Borromean windows of AAABB and its parts, in barrier-ringed wells

Particles move in the three-dimensional continuum at zero total momentum, with H = Σkᵢpᵢ² + gΣxᵢⱼ v(rᵢⱼ), p = −i∇ and v(r) = −exp(−r²) + 0.3 exp(−(r/2)²). Here k = ħ²/2m is 1 for A and 1 for B, and x is 0 for AA, 1 for AB and 0.5 for BB. Like particles are bosons. For AAB, ABB, AAAB, AABB and AAABB, numbered as written, bound the critical g above which H has negative spectrum. Which can be bound while none of their parts is?

Bounds are rounded outwards (lower ones down, upper ones up), which can only narrow a proved window. The table's ratios come from the printed bounds, and are also rounded outwards.

Counting nodes at zero energy shows that p² + gv first binds at g₀ ∈ [8.9724, 8.9725]. So a pair binds at g₀(kᵢ + kⱼ)/x, which is in [17.944, 17.945] for AB and [35.889, 35.890] for BB.
If the kinetic energy T is at least Σaᵢⱼpᵢⱼ², with each pᵢⱼ conjugate to rᵢⱼ, then H ≥ 0 for g ≤ g₀ min(a/x). The naive shares (kᵢ + kⱼ)/(number of bodies − 1) drop each pair's overall motion, and Hall and Post's (kᵢ + kⱼ)(mᵢ + mⱼ)/Σm do not. Better still, take a simplex with squared edges Dᵢⱼ, put (Dⱼₗ − Dᵢₗ)/2Dᵢⱼ of each spectator's pₗ into pᵢⱼ, match T whenever pᵢ = −pⱼ and the rest vanish, and tune D until a is nearly proportional to x. Shares and their equations are exact rationals, used unrounded, and decimals of a/x are rounded down. In the other direction, a trial state has negative energy above g = ⟨T⟩/⟨−Σxv⟩.

AAB. For AB, the naive a/x = 1 gives 8.972, and Hall and Post's 4/3 gives 11.963. Edges D₁₂ = 38 and D₁₃ = 26 give p₁₂ = (p₁ − p₂)/2 and p₁₃ = (p₁ − p₃)/2 − (3/13)p₂. Matching needs
a₁₂ + (361/338) a₁₃ = 2
(1/4) a₁₂ + (725/676) a₁₃ = 2
so T = (4/363) p₁₂² + (676/363) (p₁₃² + p₂₃²). Now a/x ≥ 1.862, and nothing binds up to 16.706.

ABB. For AB and BB, the naive a/x = (1, 2) gives 8.972, and Hall and Post's (4/3, 8/3) gives 11.963. Edges D₁₂ = 21 and D₂₃ = 26 give p₁₂ = (p₁ − p₂)/2 + (5/42)p₃ and p₂₃ = (p₂ − p₃)/2. Matching needs
(505/441) a₁₂ + (1/4) a₂₃ = 2
(338/441) a₁₂ + a₂₃ = 2
so T = (1323/841) (p₁₂² + p₁₃²) + (668/841) p₂₃². Now a/x ≥ (1.573, 1.588), and nothing binds up to 14.113.

AAAB. For AB, the naive a/x = 2/3 gives 5.981, and Hall and Post's 1 gives 8.972. Edges D₁₂ = 136 and D₁₄ = 91 give p₁₂ = (p₁ − p₂)/2 and p₁₄ = (p₁ − p₄)/2 − (45/182)(p₂ + p₃). Matching needs
(3/2) a₁₂ + 1.1168 a₁₄ ≈ 2
(1/2) a₁₂ + 1.1278 a₁₄ ≈ 2
so T ≈ 0.01939 (p₁₂² + p₁₃² + p₂₃²) + 1.765 (p₁₄² + p₂₄² + p₃₄²). Now a/x ≥ 1.764, and nothing binds up to 15.827.

AABB. For AB and BB, the naive a/x = (2/3, 4/3) gives 5.981, and Hall and Post's (1, 2) gives 8.972. Edges D₁₂ = 79, D₁₃ = 64 and D₃₄ = 65 give p₁₂ = (p₁ − p₂)/2, p₁₃ = (p₁ − p₃)/2 − (15/128)p₂ + (1/128)p₄ and p₃₄ = (p₃ − p₄)/2. Matching needs
a₁₂ + 1.5237 a₁₃ ≈ 2
(1/4) a₁₂ + 1.4044 a₁₃ + (1/4) a₃₄ ≈ 2
1.0315 a₁₃ + a₃₄ ≈ 2
so T ≈ 0.009885 p₁₂² + 1.306 (p₁₃² + p₁₄² + p₂₃² + p₂₄²) + 0.6527 p₃₄². Now a/x ≥ (64/49, 1.305), and nothing binds up to 11.708.

AAABB. For AB and BB, the naive a/x = (1/2, 1) gives 4.486, and Hall and Post's (4/5, 8/5) gives 7.177. Edges D₁₂ = 95, D₁₄ = 73 and D₄₅ = 65 give p₁₂ = (p₁ − p₂)/2, p₁₄ = (p₁ − p₄)/2 − (11/73)(p₂ + p₃) − (4/73)p₅ and p₄₅ = (p₄ − p₅)/2. Matching needs
(3/2) a₁₂ + 1.6936 a₁₄ ≈ 2
(1/2) a₁₂ + 1.5702 a₁₄ + (1/4) a₄₅ ≈ 2
1.1892 a₁₄ + a₄₅ ≈ 2
so T ≈ 0.005166 (p₁₂² + p₁₃² + p₂₃²) + 1.176 (p₁₄² + p₁₅² + p₂₄² + p₂₅² + p₃₄² + p₃₅²) + 0.6010 p₄₅². Now a/x ≥ (1.176, 1.202), and nothing binds up to 10.551.

Sums of correlated Gaussians (their number and time in brackets) give upper bounds. The last column is the critical g relative to the g at which one of the cluster's pairs first binds, so it is at most 1.
cluster | critical g ≥ | ≤, small basis | ≤, large basis | ratio
AAB | 16.706 | 17.112 (8, 0.1 s) | 17.109 (32, 1.1 s) | [0.930, 0.954]
ABB | 14.113 | 14.818 (8, 0.1 s) | 14.817 (32, 0.9 s) | [0.786, 0.826]
AAAB | 15.827 | 16.425 (6, 0.1 s) | 16.419 (28, 2.7 s) | [0.881, 0.916]
AABB | 11.708 | 12.404 (10, 0.3 s) | 12.403 (48, 6.3 s) | [0.652, 0.692]
AAABB | 10.551 | 11.238 (6, 0.5 s) | 11.235 (28, 13 s) | [0.587, 0.627]
AAB is bound with no bound part for 17.109 < g ≤ 17.944. ABB is bound with no bound part for 14.817 < g ≤ 17.944. AAAB is bound with no bound part for 16.419 < g ≤ 16.706. AABB is bound with no bound part for 12.403 < g ≤ 14.113. AAABB is bound with no bound part for 11.235 < g ≤ 11.708.